Ising tree of six spins with a mode that stretches one bond and shortens another

With Pauli matrices X, Y, Z, and no cut-off on the quanta, whose energy is the unit,
H = h + a†a + gV(a + a†), g = 0.8,
h = 0.25(X₁ + X₂ + X₃ + X₄ + X₅ + X₆) + 0.25(Z₁Z₂ + Z₂Z₃ + Z₂Z₆ + Z₃Z₄ + Z₄Z₅),
V = −Z₁Z₂ + Z₃Z₄.
Enclose the lowest energy E.

Bounds are rounded outwards (lower ones down, upper ones up). Gaps come from the printed numbers.

h has the lowest level −1.830. With |A|² = A†A, dropping |a + gV|² leaves h − 0.64V² ≥ −3.700, where
V² = 2 − 2Z₁Z₂Z₃Z₄.
The bound ignores the commutators
C = [h, V] = 0.5i(Y₁Z₂ + Z₁Y₂ − Y₃Z₄ − Z₃Y₄),
D = [V, C] = −X₁ − X₂ − X₃ − X₄,
C†C = 1 + 0.5(X₁X₂ + X₃X₄) − 0.5(Y₁Z₂Y₃Z₄ + Y₁Z₂Z₃Y₄ + Z₁Y₂Y₃Z₄ + Z₁Y₂Z₃Y₄).

Eigenstates have ⟨[H, Va]⟩ = ⟨(C − V)a − gV²⟩ = 0. Adding cg times this and its adjoint turns the square into |a + g(1 − c)V − gcC|², and leaves h − g²[(1 + c²)V² − c(1 − c)D + c²C†C]. Its lowest level, a lower bound on E for any c, is at least −3.673 at c = 0.03, −3.661 at 0.05, −3.647 at 0.1, −3.655 at 0.15 and −3.684 at 0.2 (near the best of eleven values tried, 30 ms in all). For c = 0.1 the operator is
h − 0.6464V² + 0.0576D − 0.0064C†C = −1.2992 + 0.1924(X₁ + X₂ + X₃ + X₄) + 0.25(X₅ + X₆) − 0.0032(X₁X₂ + X₃X₄) + 0.25(Z₁Z₂ + Z₂Z₃ + Z₂Z₆ + Z₃Z₄ + Z₄Z₅) + 0.0032(Y₁Z₂Y₃Z₄ + Y₁Z₂Z₃Y₄ + Z₁Y₂Y₃Z₄ + Z₁Y₂Z₃Y₄) + 1.2928Z₁Z₂Z₃Z₄.

The adiabatic bound works with the coordinate q = (a + a†)/2 instead. The zero-point energy of an oscillator of frequency κ gives a†a ≥ (1 − κ²)q² − (1 − κ)/2, and what is left can be minimized at each q. The lowest level of h + 1.6qV is concave in q, so it lies above its chords, and its slope is at most 3.2 in size. At q = −2, −1.75, …, 2 it is at least −7.396, −6.602, −5.809, −5.019, −4.235, −3.461, −2.714, −2.073, −1.83, −2.082, −2.716, −3.461, −4.235, −5.019, −5.809, −6.602, −7.396. With κ = 0.1 the worst piece is −1.051 − 3.172q + 0.99q² − 0.45, at q ≈ 1.602, so E ≥ −4.042. A finer and wider grid gives −4.041 at κ = 0.1, and a coherent state at q = 1.5625 gives E ≤ −3.565.

Ritz gives −2.391 with 1 quantum, −2.867 with 2, −3.368 with 4 and −3.5665 with 8. From below, E ≥ x if every 64×64 pivot Fₙ = h + n − x − (n + 1)g²VFₙ₊₁⁻¹V is positive, where a completed square shows Fₙ ≥ n/2 for large n. With that and Ritz at 26 quanta, E is in [−3.5719913, −3.5719912] (0.2 s). Relative to the shift from h's level (≈ 1.74) the gaps are 7.4% (square), 4.3% (commutator) and 27% (adiabatic).

uncertified means | h | V² | D | C†C
lowest level at c = 0 | −1.32 | 3.71 | 1.63 | 0.45
at c = 0.1 | −1.23 | 3.84 | 1.16 | 0.38
Ritz state, with ⟨a†a⟩ ≈ 2.5 | −1.07 | 3.94 | 0.47 | 1.13

As g varies, with the lower bounds on the left:
g | square | commutator (c) | adiabatic (κ) | E | coherent state
0.2 | −1.890 | −1.875 (0.25) | −1.906 (0.85) | [−1.860, −1.859] | −1.829
0.4 | −2.132 | −2.075 (0.25) | −2.202 (0.4) | [−2.001, −2.000] | −1.831
0.6 | −2.710 | −2.636 (0.15) | −2.941 (0.15) | [−2.525, −2.524] | −2.484
0.8 | −3.700 | −3.647 (0.1) | −4.041 (0.1) | [−3.572, −3.571] | −3.565
1.2 | −6.796 | −6.772 (0.05) | −7.229 (0.05) | [−6.740, −6.739] | −6.738
1.6 | −11.241 | −11.228 (0.03) | −11.710 (0) | [−11.210, −11.209] | −11.206